Casimir inequalities for the spin-1 Heisenberg three-leg ladder

Each cell n ∈ ℤ has spins aₙ, bₙ and cₙ of length 1 (ħ = 1), and

H = Σₙ [−aₙ·aₙ₊₁ − bₙ·bₙ₊₁ − cₙ·cₙ₊₁ + 2 (aₙ·bₙ + bₙ·cₙ)].

Bound the ground-state energy per cell, e, in exact rationals by adding angular momenta.

Bounds and percentage ranges are rounded outwards (lower ends down, upper ends up). The gap and percentages come from the printed bounds.

Averaged over n, let x = ⟨aₙ·aₙ₊₁ + cₙ·cₙ₊₁⟩/2, y = ⟨bₙ·bₙ₊₁⟩ and z = ⟨aₙ·bₙ + bₙ·cₙ⟩/2, so that e = −2x − y + 4z. A block here is two groups of spins, with one coupling inside each and one between them. The pairs in a group of total length A add up to [A(A + 1) − Σs(s + 1)]/2, and groups of lengths A ≥ B have a scalar product in [−B(A + 1), AB]. A block's lowest level, averaged over its images under the lattice's symmetries, is a linear inequality on the means, and a linear program combines these.

Single bonds give x ≤ 1, y ≤ 1 and z ≥ −2, so e ≥ −2 − 1 − 8 = −11.

Blocks of three spins:
- b₁·(a₁ + c₁) ≥ −1×(2 + 1), so z ≥ −3/2 (the last optimum had −2).
Then e = −2x − y + 4z ≥ −2 − 1 − 6 = −9. An optimal point is x = 1, y = 1, z = −3/2. Such blocks of four, five or six gain nothing in x, y and z alone.

All two-group blocks of up to six among seven consecutive spins (ordered a₁, b₁, c₁, a₂, …), with 10 unknowns, stay at −9.

From above, take products of blocks in which two groups at full length are coupled to their least total spin. The projection theorem gives the moments, and a bond between blocks has their product. Periods of 1, 2 and 3 cells were searched.
- Single spins, repeated every cell: point a₁, c₁ up and b₁ down. Then x = 1, y = 1 and z = −1, so e ≤ −7.
- Pairs: nothing lower was found.
- Up to five spins, repeated every cell: couple a₁ + c₁ (spin 2) with b₁ to total spin 1, pointing up, so that, for example, ⟨a₁·b₁⟩ = −3/2, ⟨aᶻ₁⟩ = 3/4 and ⟨bᶻ₁⟩ = −1/2. Then x = 9/16, y = 1/4 and z = −3/2, so e ≤ −59/8 = −7.375.

Numerically, locally translation-invariant density matrices on 7 spins certify e ≥ −8.317 (0.9 s for the best cluster tried), and a matrix-product state of bond dimension 32 certifies e ≤ −8.185 (2 s). The gap between the rational bounds −9 and −59/8 is 1.625, about 20% of |e| ≈ 8.185. By the numerical bounds, the rational lower bound's own error is 42 to 51% of that gap.

The matrix-product state has x = 0.896, y = 0.800 and z = −1.398 (uncertified). Its excess over −9 is the sum of each inequality's slack times its multiplier:

inequality | slack | multiplier | product
x ≤ 1 | 0.104 | 2 | 0.208
y ≤ 1 | 0.200 | 1 | 0.200
z ≥ −3/2 | 0.102 | 4 | 0.408

These products, from the rounded means, add up to 0.816.